Extending a lower bound as orbitals are added: 5 electrons in 6 orbitals of H₃C···H···AlH₂ with H1 1.09 Å from C and 2.84 Å from Al

The reacting complex H₃C···H···AlH₂, with H1 1.09 Å from C and 2.84 Å from Al, in a straight line. Bond lengths in Å: Al–H8 1.55. We keep 5 electrons in 6 localized ROHF/6-31G orbitals of the doublet, and freeze the other 20. Filled in the mean field: 1 = σ(H1–C), 2 = σ(Al–H8). Half filled: 3 = sp(Al). Empty: 4 = σ*(Al–H8), 5 = σ*(H1–C), 6 = p(Al).

Let a_p and b_p remove an up and a down electron from orbital p, and E_pq = a_p†a_q + b_p†b_q. Then H = Σ h_pq E_pq + ½ Σ (pq|rs) (E_pq E_rs − δ_qr E_ps) is defined by these rounded integrals, with h_pq = h_qp and (pq|rs) = (qp|rs) = (rs|pq). Any others are set to zero. That can drop small repulsion integrals, apart from their mean field, which we add to h. With that and the rounding, this H is only a model of the active space. Energies are in millihartree.
h11 = −1808, h22 = −1547, h33 = −1231, h44 = −938, h55 = −925, h66 = −1067, h12 = −2, h13 = 6, h14 = −10, h15 = −86, h23 = −19, h24 = 58, h25 = 6, h34 = −68, h35 = −31, h45 = 30
(11|11) = 672, (11|22) = 136, (11|33) = 217, (11|44) = 147, (11|55) = 629, (11|66) = 157, (22|22) = 526, (22|33) = 272, (22|44) = 446, (22|55) = 142, (22|66) = 280, (33|33) = 356, (33|44) = 279, (33|55) = 224, (33|66) = 287, (44|44) = 418, (44|55) = 153, (44|66) = 278, (55|55) = 635, (55|66) = 162, (66|66) = 312
(13|13) = 9, (15|15) = 157, (23|23) = 27, (24|24) = 106, (26|26) = 23, (34|34) = 32, (35|35) = 11, (36|36) = 32, (46|46) = 21
(11|12) = −3, (11|13) = −44, (11|14) = 10, (11|15) = 21, (11|23) = 17, (11|24) = 10, (11|34) = −10, (11|35) = 46, (22|13) = 10, (22|15) = 15, (22|23) = −44, (22|24) = −98, (22|34) = 63, (22|35) = −24, (22|45) = −5, (33|13) = 17, (33|15) = 32, (33|23) = 28, (33|24) = 19, (33|25) = −6, (33|34) = −3, (33|35) = −20, (44|13) = 11, (44|15) = 17, (44|23) = −33, (44|24) = −84, (44|34) = 41, (44|35) = −22, (55|13) = −36, (55|14) = 9, (55|15) = 33, (55|23) = 18, (55|24) = 10, (55|34) = −10, (55|35) = 45, (66|13) = 12, (66|15) = 19, (66|23) = 13, (66|24) = 26, (66|25) = −4, (66|34) = 4, (66|35) = −22
(13|15) = 18, (13|35) = −6, (15|23) = 4, (15|35) = −13, (15|45) = 3, (23|24) = 37, (23|25) = −4, (23|34) = −4, (24|25) = −4, (24|34) = −28, (26|36) = 16, (26|46) = 19, (26|56) = −3, (34|45) = −4, (36|46) = 9, (36|56) = −6

We have numbered the empty orbitals roughly in order of falling occupation, from a preliminary diagonalization of the whole active space. We begin with orbitals 1 to 5, dropping every term of H that has another, and then bring back orbital 6. H, E₀, the operators and the sums over orbitals always refer to the orbitals kept so far.

E₀ is the lowest energy of this finite-basis H for 5 electrons with total spin 1/2. ⟨H⟩ is linear in the moments γ_pq = ⟨E_pq⟩ and Γ(pq|rs) = ⟨E_pq E_rs⟩ − δ_qr γ_ps, the spin-free one- and two-electron reduced density matrices (RDMs). As H is real, we can take the state to be real, with γ_pq = γ_qp and Γ(pq|rs) = Γ(rs|pq) = Γ(qp|sr). Minimizing ⟨H⟩ over all values of the moments that meet a chosen set of necessary conditions is a semidefinite program, and gives a lower bound (the variational 2-RDM method, or bootstrap).

Our operators are the excitations E_pq, the triplet excitations M_pq = √6 b_p†a_q, the singlet pairs S_pq = b_q a_p + b_p a_q, the triplet pairs T_pq = √6 a_q a_p, the hole pairs S† and T†, and c_p = √2 a_p and c†. The square roots only clear fractions. Averaging a state over all directions of its spin leaves γ and Γ unchanged, so we always do so, for trial states too. Then γ and Γ determine the averages of our operators' products. Normal ordering gives
⟨E_pq†E_rs⟩ = δ_pr γ_qs + Γ(qp|rs)
⟨M_pq†M_rs⟩ = 3δ_pr γ_qs − Γ(qp|rs) − 2Γ(qs|rp)
⟨S_pq†S_rs⟩ = Γ(pr|qs) + Γ(ps|qr)
⟨T_pq†T_rs⟩ = Γ(pr|qs) − Γ(ps|qr)
For holes, add 2δ_pq w_rs + 2δ_rs w_pq − δ_ps w_rq − δ_rq w_ps to each Γ(pq|rs), where w = δ − γ.

The N-representability conditions that we impose are:
- Sum rules, two for the number of electrons and one for the total spin: Σ γ_pp = 5, Σ_r Γ(pq|rr) = 4γ_pq and Σ Γ(pq|qp) = −4.
- Box bounds: 0 ≤ γ_pp ≤ 2, 0 ≤ Γ(pp|qq) ≤ 4, and any other γ is within ±1 and Γ within ±2.
- ⟨A†A⟩ ≥ 0 for each single operator A above.
- The square O†O has ⟨O†O⟩ ≥ 0 for every real combination O of the operators in a chosen basis, so that their moment matrix ⟨A†B⟩ is positive semidefinite. It has a block for each type of operator, and the constant 1 counts as type E. Complete blocks give the P (S, T), Q (S†, T†) and G (E, M) conditions.

This H is small enough to diagonalize, so we do that first. To make a trial state, we take the main kets of the exact lowest state, and optimize and round their amplitudes. This trial state, which we don't normalize, gives an upper bound. In its kets, pq creates the singlet pair a_p†b_q† + a_q†b_p†, pp creates a_p†b_p†, and a lone p creates a_p†.
ψ = 500|11 22 3⟩ − 46|11 44 3⟩ − 44|22 55 3⟩ + 22|11 33 4⟩ − 16|11 44 2⟩ + 8|22 33 5⟩ − 5|11 33 2⟩ − 5|22 55 1⟩ + 4|44 55 3⟩ − 3|22 35 1⟩ − 2|11 33 5⟩ − 2|11 34 2⟩ + 2|11 45 3⟩ − 2|33 55 4⟩ + |15 33 2⟩ + |44 55 2⟩
Its energy is U ≈ −5283.866, and its correlation energy, counted from its first ket, is 27. The orbitals hold 1.98, 1.98, 1.00, 0.02 and 0.02 electrons. By the gap we mean U minus the lower bound, and by a gain or loss a rise or fall of the lower bound. We also solve with complete blocks beforehand, and use that bound and E₀ to judge our progress and decide when to stop.

We start with the operators that come nearest to annihilating ψ, those whose ⟨A†A⟩ in ψ is under 0.3 times its average over all states with this number and spin:
Block E: all but the constant, E11, E22, E31, E32, E33, E41, E42, E43, E51, E52 and E53
Block M: all but M31, M32, M33, M41, M42, M43, M51, M52 and M53
Block S: all but S11, S12, S13, S22 and S23
Block S†: all but S34†, S35†, S44†, S45† and S55†
Block T: all but T12, T13 and T23
Block T†: all but T34†, T35† and T45†
Block c: c4, c5
Block c†: c1†, c2†
The bound is then −6271.

At each step we look for single operators or small groups that would rule out the current minimizer, and shortlist them, mainly by cheap estimates that use ψ. We try each candidate by solving again, and keep the one that raises the bound most per operator. Those that we show or work through are picked afterwards: the winner, and a sample that favours large gains and violations. Choices are made before rounding, and ties or very near ties are broken arbitrarily. Gains, losses and computed bounds follow from the rounded gaps, so a very small gain or loss shows as zero. Moments, matrix entries, weights and other diagnostics are each rounded from unrounded values, so they can disagree in the last digits, or show as zero when small. Numbers are computed in floating point unless they are called proved. Proved bounds are rounded outwards, and the windows between them come from the printed numbers, as do percentages. By the minimizer we mean the optimal moments, taken near their analytic centre if they aren't unique.

The dual solution is a certificate: it writes ⟨H⟩ as the bound plus nonnegative terms, such as weighted squares. A term's slack is its value in ψ, so the slacks add up to the gap and show where the bound, or ψ, falls short. In a tight certificate, an operator's square can therefore have a large weight only if the operator nearly annihilates ψ. A certificate's split into squares isn't unique, so squares that we quote in different places can come from different splits. In tables, O combines the new operators, and perhaps some already in the basis, so that its square has a negative average at the minimizer.

Step 1. The gap is 987. We try 47 candidates, and show 7.
Slack in each block or other part of the certificate, leaving out any that rounds to zero: box bounds 963, single operators 7, E 2, M 2, S 5, S† 7, T† 1.
The off-diagonal moments that lower the minimizer's energy most, relative to ψ, are Γ(15|15) = −2 (−0.17 in ψ; coefficient 157 in ⟨H⟩, counting every term with this moment), Γ(22|34) = −2 (0.00 in ψ; coefficient 126 in ⟨H⟩), Γ(22|24) = 1 (0.00 in ψ; coefficient −196 in ⟨H⟩) and Γ(24|24) = −2 (−0.18 in ψ; coefficient 106 in ⟨H⟩).
add | O | ⟨O†O⟩ | in ψ | gain
E11, E42 | E23 + E24 + E42 − 0.8 E11 | −13 | 4.0 | 458
E51 | E13 + E15 + E51 | −6.0 | 1.6 | 426
M42 | M23 + M24 − M42 | −18 | 4.7 | 455
M51 | M13 + M15 − M51 | −18 | 4.9 | 409
S11 | S35 + 0.6 S11 | −3.4 | 1.4 | 372
S45† | S22† − 0.8 S45† | −5.1 | 1.3 | 24
S55† | S11† + 0.6 S55† | −3.4 | 1.0 | 352
We keep M42, which moves an electron from σ(Al–H8) to σ*(Al–H8) and flips its spin.

Step 2. The gap is 532. We try 43 candidates, and show 10.
Terms with most slack, taking at most one from each block: 157(2 + Γ(15|15)) has 287; 36(2 + Γ(13|15)) has 71.
Off the diagonal, the energy is lowered most by Γ(15|15) = −2 (−0.17 in ψ; coefficient 157 in ⟨H⟩), Γ(22|34) = −2 (0.00 in ψ; coefficient 126 in ⟨H⟩) and γ15 = 0.98 (0.01 in ψ; coefficient −172 in ⟨H⟩).
add | O | ⟨O†O⟩ | in ψ | gain
E22 | E13 + E15 − 0.8 E22 | −4.0 | 2.5 | 14
E51 | E13 + E15 + E51 | −6.0 | 1.6 | 406
E53 | E13 − 0.8 E53 | −2.5 | 0.63 | 76
M31 | M15 − 0.8 M31 | −7.7 | 1.9 | 88
M32 | M25 + 0.8 M32 | −7.8 | 1.9 | 38
M33 | M15 + 0.8 M33 | −6.0 | 1.9 | 51
M51 | M13 − M35 − M51 | −18 | 5.8 | 390
S11 | S55 + 0.6 S11 | −3.4 | 1.0 | 359
S55† | S11† + 0.6 S55† | −3.4 | 1.0 | 343
c5† | c1† + 0.4 c5† | −0.45 | 0.33 | 5
We keep E51, which moves an electron from σ(H1–C) to σ*(H1–C).

Steps 3 to 13, showing only what we keep:
step | gap | add | O | ⟨O†O⟩ | in ψ | gain
3 | 125.6 | S35† | S22† − 0.9 S35† | −6.4 | 0.83 | 43.2
4 | 82.4 | S34† | S33† − 0.8 S34† | −2.5 | 0.64 | 27.8
5 | 54.6 | S55† | S11† + 0.3 S55† | −0.28 | 0.18 | 24.9
6 | 29.71 | S44† | S22† + 0.2 S34† + 0.2 S44† | −0.13 | 0.059 | 10.74
7 | 18.97 | S11 | S55 + 0.1 S11 | −0.065 | 0.0010 | 6.35
8 | 12.62 | S22 | S44 + 0.1 S22 | −0.057 | 0.0043 | 5.27
9 | 7.35 | S23 | S44 − 0.2 S23 + 0.1 S22 | −0.064 | 0.019 | 2.50
10 | 4.85 | E31 | E35 − 0.2 E31 | −0.029 | 0.043 | 0.89
11 | 3.96 | E32 | E15 + 0.1 E32 + 0.1 E51 | −0.014 | 0.010 | 0.50
12 | 3.46 | E11, E22 | E15 + 0.4 E11 − 0.4 E22 − 0.3 E44 + 0.1 E51 | −0.012 | 0.0066 | 1.39
13 | 2.074 | M33, M51 | M15 + 0.1 M33 − 0.1 M51 | −0.015 | 0.028 | 0.568

With 15 operators added, the gap is 1.506. We stop here to keep the program small. We try removing each operator in turn, and drop 17 that add little. We keep these, with a gap of 1.591:
Block E: all but the constant, E12, E14, E21, E33, E41, E42, E43, E52 and E53
Block M: all but M12, M14, M31, M32, M41, M43, M52 and M53
Block S: all but S12 and S13
Block S†: all but S12† and S45†
Block T: T14, T15, T35
Block T†: T12†, T13†, T14†, T15†

The sum-of-squares certificate for the conditions that we chose, rounded to rational numbers and verified in exact arithmetic, proves E₀ ≥ −5285.458.

With the trial state, we have proved −5285.458 ≤ E₀ ≤ −5283.866, a window of 1.592, or 5.9% of ψ's correlation energy. Our earlier diagonalization gave E₀ ≈ −5283.923, so the lower bound is off by 1.535 and the upper by 0.057.

Now bring back orbital 6, p(Al). That can lower E₀, so the last lower bound need not hold.

As before, we first diagonalize H, solve with complete blocks, and make a trial state:
ψ = 200|11 22 3⟩ − 18|11 44 3⟩ − 18|22 55 3⟩ + 9|11 33 4⟩ + 9|11 66 2⟩ − 6|11 44 2⟩ − 5|11 66 3⟩ − 3|11 33 2⟩ + 3|22 33 5⟩ − 2|11 66 4⟩ − 2|22 55 1⟩ + 2|44 55 3⟩ − |11 34 2⟩ + |11 45 3⟩ − |22 35 1⟩
Its energy is U ≈ −5285.085, and its correlation energy, counted from its first ket, is 28. The orbitals hold 1.98, 1.98, 1.00, 0.02, 0.02 and 0.01 electrons, each rounded separately.

With the basis that we have, the bound is −5874.

No operator in the basis acts on the new orbital yet. So for as long as box bounds account for over 30% of the gap, we try whole classes of operators that do, and keep the class that gains most per operator if it closes at least a fifth of the gap. The gap is 589.
Terms with most slack: 38(2 + Γ(26|64)) has 76; 38(2 + Γ(26|46)) has 76; 32(2 + Γ(26|63)) has 64.
Off the diagonal, the energy is lowered most by Γ(26|64) = −2 (0.00 in ψ; coefficient 38 in ⟨H⟩), Γ(26|46) = −2 (0.00 in ψ; coefficient 38 in ⟨H⟩), Γ(26|63) = −2 (0.00 in ψ; coefficient 32 in ⟨H⟩) and Γ(36|36) = −2 (0.00 in ψ; coefficient 32 in ⟨H⟩).
add | gain
E16, E26, E36, E46, E56 | 211
E16, E26, E36, E46, E56, E61, E62, E63, E64, E65, E66 | 574
E61, E62, E63, E64, E65 | 158
M16, M26, M36, M46, M56 | 75
M16, M26, M36, M46, M56, M61, M62, M63, M64, M65, M66 | 568
M61, M62, M63, M64, M65 | 50
S16, S26, S36, S46, S56, S66 | 561
S16†, S26†, S36†, S46†, S56†, S66† | 469
T16, T26, T36, T46, T56 | 186
T16†, T26†, T36†, T46†, T56† | 48
We keep S16, S26, S36, S46, S56 and S66.

If a square averages to −v at the minimizer, forcing it up to zero should raise the bound by about kv²/2, where k is its stiffness. A new operator often gains more than that, since it allows other squares too. One extra solve gives the stiffness of every square: 1/k = gᵀ(∇²Φ)⁻¹g, where g is the gradient of that average with respect to the independent moments, and Φ = −μ Σ log det is the interior-point solver's barrier, summed over the blocks and scalar inequalities, at the central path's point with μ = gap/200. These estimates can be a poor guide, so we leave them out at steps where box bounds account for much of the gap.

Step 1. The gap is 27.74. We try 30 candidates, and show 12.
Slack by part: single operators 1.9, E 10.4, M 1.9, S 6.1, S† 6.7, T 0.7.
Terms with most slack: the square of E35 − 0.82 E34 + 0.48 E24 + 0.31 E32 + … with weight 40 has 6; the square of S13† + 0.35 S15† − 0.34 S23† − 0.3 S11† + … with weight 59 has 3.8.
(a) The minimizer has Γ(15|66) = 0.47 (0.00 in ψ; coefficient 38 in ⟨H⟩), γ55 = 0.03, γ66 = 0.06, Γ(15|51) = 0.00 and Γ(66|66) = 0.04. For O = E15 − 0.9 E66,
⟨O†O⟩ = [γ55 + Γ(15|51)] + 0.81[γ66 + Γ(66|66)] − 1.8Γ(15|66) = 0.03 + 0.08 − 0.85 = −0.74, against 0.025 in ψ.
Adding E66 would give the enlarged matrix the lowest eigenvalue −0.71, whose eigenvector's square has stiffness 58, which suggests a gain of 15. It gains 19.77.
(b) The minimizer has Γ(15|33) = −0.50 (0.00 in ψ; coefficient 64 in ⟨H⟩), γ22 = 1.94, γ33 = 0.96, Γ(15|22) = −0.05, Γ(22|22) = 1.92, Γ(22|33) = 1.89 and Γ(33|33) = 0.00. For O = E15 + 0.9 E33 − 0.4 E22,
⟨O†O⟩ = [γ55 + Γ(15|51)] + 0.81[γ33 + Γ(33|33)] + 0.16[γ22 + Γ(22|22)] + 1.8Γ(15|33) − 0.8Γ(15|22) − 0.72Γ(22|33) = 0.03 + 0.78 + 0.62 − 0.90 + 0.04 − 1.36 = −0.79, against 0.042 in ψ.
Adding E33 would give eigenvalue −0.70 and stiffness 69, so we expect 17. It gains 20.04.
Gains from other candidates: E33, E42 and E66 → 22.68; E43 → 1.32; E53 → 0.96; M31 → 1.63; M53 → 3.38; M66 → 16.12; S66† → 1.71; T26 and T46 → 7.27; T34 → 0.12; T35† → 1.79.
We keep E33, which counts the electrons in sp(Al). To see why E33 and E22 go together, note that E33|11 22 3⟩ = 0.5 E22|11 22 3⟩. So this ket of ψ is annihilated by E33 − 0.5 E22. Its square averages to 0.018 in ψ, against 1.0 for E33 alone. The new certificate has E33 in the square of E33 − 0.77 E34 − 0.73 E22 + 0.62 E24 + …, with weight 26.

Step 2. The gap is 7.70. We try 28 candidates.
Slack by part: single operators 0.6, E 1.7, M 1.1, S 3.0, S† 1.3.
Off the diagonal, the energy is lowered most by Γ(11|35) = −0.07 (0.00 in ψ; coefficient 92 in ⟨H⟩), Γ(26|26) = −0.23 (−0.05 in ψ; coefficient 23 in ⟨H⟩) and Γ(22|23) = 0.05 (0.01 in ψ; coefficient −88 in ⟨H⟩).
As a check, we then solve for each operator not yet in block E, with these gains: the constant → 1.49; E12 → 0.04; E14 → 0.18; E16 → 0.00; E21 → 0.01; E26 → 0.00; E36 → 0.00; E41 → 0.01; E42 → 1.21; E43 → 0.11; E46 → 0.00; E52 → 0.04; E53 → 0.26; E56 → 0.00; E61 → 0.00; E62 → 0.00; E63 → 0.00; E64 → 0.00; E65 → 0.00; E66 → 1.49.
And for each not yet in block M: M12 → 0.02; M14 → 0.11; M16 → 0.00; M26 → 0.00; M31 → 0.03; M32 → 0.37; M36 → 0.00; M41 → 0.01; M43 → 0.35; M46 → 0.00; M52 → 0.03; M53 → 0.14; M56 → 0.00; M61 → 0.00; M62 → 0.00; M63 → 0.00; M64 → 0.00; M65 → 0.00; M66 → 2.12.
The best of these is also the best of our candidates. We keep M66, which flips the spin in p(Al).

Step 3. The gap is 5.58. We try 28 candidates, and show 9.
Slack by part: E 1.0, M 1.0, S 2.5, S† 1.1.
(a) The minimizer has Γ(11|35) = −0.05 (0.00 in ψ; coefficient 92 in ⟨H⟩) and Γ(13|51) = 0.028 (0.000 in ψ; coefficient 36 in ⟨H⟩). For A = T15†, B = T13† and C = T45†,
⟨A†A⟩ = 6 − 3γ11 − 3γ55 + Γ(11|55) − Γ(15|51) = 0.0016
⟨A†B⟩ = −3γ35 + Γ(11|35) − Γ(13|51) = −0.0075, ⟨B†B⟩ = 6 − 3γ11 − 3γ33 + Γ(11|33) − Γ(13|31) = 0.038
⟨A†C⟩ = −3γ14 + Γ(14|55) − Γ(15|54) = −0.132, ⟨B†C⟩ = Γ(14|35) − Γ(15|34) = 0.02, ⟨C†C⟩ = 6 − 3γ44 − 3γ55 + Γ(44|55) − Γ(45|54) = 5.88
So O = A + 0.2B + 0.02C has ⟨O†O⟩ = −0.0026, against 0.0024 in ψ.
Adding T45† would give eigenvalue −0.0028 and stiffness 1100, so we expect less than 0.01. It gains 0.00.
(b) The minimizer has Γ(26|26) = −0.19 (−0.05 in ψ; coefficient 23 in ⟨H⟩). For A = S22†, B = S34†, C = S44† and D = S66†,
⟨A†A⟩ = 4 − 4γ22 + 2Γ(22|22) = 0.059
⟨A†B⟩ = 2Γ(23|24) = −0.14, ⟨B†B⟩ = 2 − γ33 − γ44 + Γ(33|44) + Γ(34|43) = 1.02
⟨A†C⟩ = 2Γ(24|24) = −0.37, ⟨B†C⟩ = −2γ34 + 2Γ(34|44) = −0.03, ⟨C†C⟩ = 4 − 4γ44 + 2Γ(44|44) = 3.94
⟨A†D⟩ = 2Γ(26|26) = −0.39, ⟨B†D⟩ = 2Γ(36|46) = 0.02, ⟨C†D⟩ = 2Γ(46|46) = 0.02, ⟨D†D⟩ = 4 − 4γ66 + 2Γ(66|66) = 3.88
So O = A + 0.1B + 0.1C + 0.1D has ⟨O†O⟩ = −0.032, against 0.024 in ψ.
Adding S66† would give eigenvalue −0.041 and stiffness 730, so we expect 0.61. It gains 1.24.
Gains from other candidates: E42 → 0.51; M14 → 0.02; S45† → 0.15; T16, T36 and T46 → 0.59; T24 → 0.00; T36 and T46 → 0.59; T24† → 0.00.
We keep S66†, which puts a singlet pair into p(Al).

Step 4. The gap is 4.34. We try 28 candidates, and show 10.
Terms with most slack: the square of S66 + 0.62 S34 − 0.51 S15 + 0.28 S33 + … with weight 25 has 0.6; the square of S22† + 0.38 S23† + 0.38 S24† + 0.25 S33† + … with weight 41 has 0.5; the square of M22 + 0.92 M24 − 0.66 M66 − 0.41 M44 + … with weight 19 has 0.37.
(a) The minimizer has Γ(12|24) = 0.044 (0.00 in ψ; coefficient 0 in ⟨H⟩), Γ(14|22) = 0.05 (0.00 in ψ; coefficient 0 in ⟨H⟩), γ22 = 1.966, γ44 = 0.03, Γ(11|44) = 0.04, Γ(14|41) = −0.02 and Γ(22|22) = 1.966. For O = M22 + 0.9 M14,
⟨O†O⟩ = [3γ22 − 3Γ(22|22)] + 0.81[3γ44 − 2Γ(11|44) − Γ(14|41)] − 1.8[2Γ(12|24) + Γ(14|22)] = 0.00 + 0.02 − 0.25 = −0.23, against 0.010 in ψ.
Adding M14 would give eigenvalue −0.13 and stiffness 0.009, so we expect less than 0.01. It gains 0.02. The new minimizer satisfies this square mainly by moving Γ(12|24) from 0.044 to −0.011.
(b) The minimizer has γ34 = 0.022 (0.005 in ψ; coefficient −136 in ⟨H⟩). For A = E55, B = E11, C = E34 and D = 1,
⟨A†A⟩ = γ55 + Γ(55|55) = 0.0359
⟨A†B⟩ = Γ(11|55) = 0.0006, ⟨B†B⟩ = γ11 + Γ(11|11) = 3.959
⟨A†C⟩ = Γ(34|55) = −0.0026, ⟨B†C⟩ = Γ(11|34) = 0.0309, ⟨C†C⟩ = γ44 + Γ(34|43) = 0.019
⟨A†D⟩ = γ55 = 0.0192, ⟨B†D⟩ = γ11 = 1.9806, ⟨C†D⟩ = γ34 = 0.0216, ⟨D†D⟩ = 1
So O = A + 0.96B + 0.7C − 1.9D has ⟨O†O⟩ = −0.013, against 0.0058 in ψ.
Adding the constant would give eigenvalue −0.0032 and stiffness 25000, so we expect 0.13. It gains 0.73.
(c) The minimizer has Γ(34|66) = 0.034 (0.000 in ψ; coefficient 8 in ⟨H⟩), Γ(36|64) = −0.033 (0.000 in ψ; coefficient 18 in ⟨H⟩), Γ(33|66) = 0.01, Γ(36|63) = −0.01, Γ(44|66) = 0.01 and Γ(46|64) = 0.00. For O = T36 − T46,
⟨O†O⟩ = [Γ(33|66) − Γ(36|63)] + [Γ(44|66) − Γ(46|64)] − 2[Γ(34|66) − Γ(36|64)] = 0.020 + 0.010 − 0.134 = −0.104, against 0.001 in ψ.
Adding T36 and T46 would give eigenvalue −0.051 and stiffness 280, so we expect 0.36. They gain 0.42, though neither helps alone.
Gains from other candidates: E42 → 0.37; E66 → 0.73; M12 → 0.01; M52 → 0.04; S13 → 0.43; T26 and T36 → 0.00; T24† → 0.00.
We keep the constant.

Step 5. The gap is 3.61. We try 29 candidates, and show 6.
Slack by part: E 0.95, M 0.83, S 0.99, S† 0.79, T 0.05.
add | lowest eigenvector of the enlarged matrix | eigenvalue −v | eigenvector's square in ψ | k | kv²/2 | gain
E42 | 0.6 E24 − 0.6 E35 + 0.3 E33 + 0.1 E42 + … | −0.023 | 0.011 | 150 | 0.04 | 0.52
M14 | 0.7 M22 + 0.7 M14 + 0.1 M23 + 0.09 M66 + … | −0.16 | 0.007 | 0.0081 | <0.01 | 0.02
M53 | 0.8 M15 + 0.6 M55 − 0.08 M34 + 0.04 M53 + … | −0.0040 | 0.0050 | 3900 | 0.03 | 0.14
S45† | 0.8 S22† − 0.4 S15† + 0.3 S23† − 0.07 S45† + … | −0.0087 | 0.014 | 2200 | 0.08 | 0.22
T36, T46 | 0.7 T36 − 0.7 T46 | −0.022 | 0.0004 | 950 | 0.23 | 0.30
T24† | 0.7 T24† − 0.6 T12† − 0.2 T13† + 0.1 T14† + … | −0.14 | 0.011 | 0.0082 | <0.01 | 0.00
We keep E42, which moves an electron from σ(Al–H8) to σ*(Al–H8). Note that E24|11 44 3⟩ = E42|11 22 3⟩. These kets have amplitudes −18 and 200 in ψ, so they cancel in E24 + 0.09 E42. Its square averages to 0.0031 in ψ, against 0.019 for E24 alone. The new certificate has E42 in the square of E24 − 0.76 E22 + 0.12 E42 + 1.04 + …, with weight 44.

With 11 operators added, the gap is 3.09. We stop here, and accept this gap against the 1.693 that complete blocks would leave. We try removing each operator in turn, and drop 11 that add little. We keep these, with a gap of 3.27:
Block E: 1, E11, E13, E15, E22, E23, E24, E25, E31, E32, E33, E34, E35, E42, E44, E45, E51, E54, E55
Block M: M11, M13, M15, M21, M22, M23, M24, M25, M33, M34, M35, M42, M44, M51, M54, M55, M66
Block S: all but S12, S13, S14, S16, S46 and S56
Block S†: all but S12†, S15†, S16†, S26†, S36†, S45†, S46† and S56†
Block T: T15, T35

The sum-of-squares certificate for the conditions that we chose, rounded to rational numbers and verified in exact arithmetic, proves E₀ ≥ −5288.36. These are some of its main squares:
weight | operator | slack
336 | E15 − 0.1 E35 + 0.09 E51 + 0.06 E13 + … | 0.16
273 | E11 + 0.98 E55 + 0.24 E35 − 1.69 + … | 0.13
136 | S44 + 0.41 S34 − 0.37 S24 + 0.11 S22 + … | 0.22
88 | M15 − 0.21 M55 − 0.11 M35 − 0.09 M51 + … | 0.21
75 | S22† − 0.18 S24† + 0.13 S34† − 0.1 S23† + … | 0.32
Note that E15|22 55 3⟩ = E51|11 22 3⟩. These kets have amplitudes −18 and 200 in ψ, so they cancel in E15 + 0.09 E51. Its square averages to 0.00044 in ψ, against 0.016 for E15 alone.
The sum E11 + E55 counts the electrons in σ(H1–C) and σ*(H1–C) together, and that number fluctuates much less than its parts: its variance is 0.00037 in ψ, against 0.033 for E11 alone.
Note that S44|11 44 3⟩ = S22|11 22 3⟩. These kets have amplitudes −18 and 200 in ψ, so they cancel in S44 + 0.09 S22. Its square averages to 0.0035 in ψ, against 0.036 for S44 alone.

With the trial state, we have proved −5288.36 ≤ E₀ ≤ −5285.08, a window of 3.28, or 12% of ψ's correlation energy. Our earlier diagonalization gave E₀ ≈ −5285.32, so the lower bound is off by 3.04 and the upper by 0.24.

Here is a summary, with the gaps that complete blocks would leave, alone and with the T1 and T2 conditions (⟨O†O + OO†⟩ ≥ 0 for every cubic O):
orbitals | operators kept | gap | with P, Q and G | with T1 and T2 too
5 | 66 | 1.591 | 0.324 | 0.063
6 | 66 | 3.27 | 1.693 | 0.266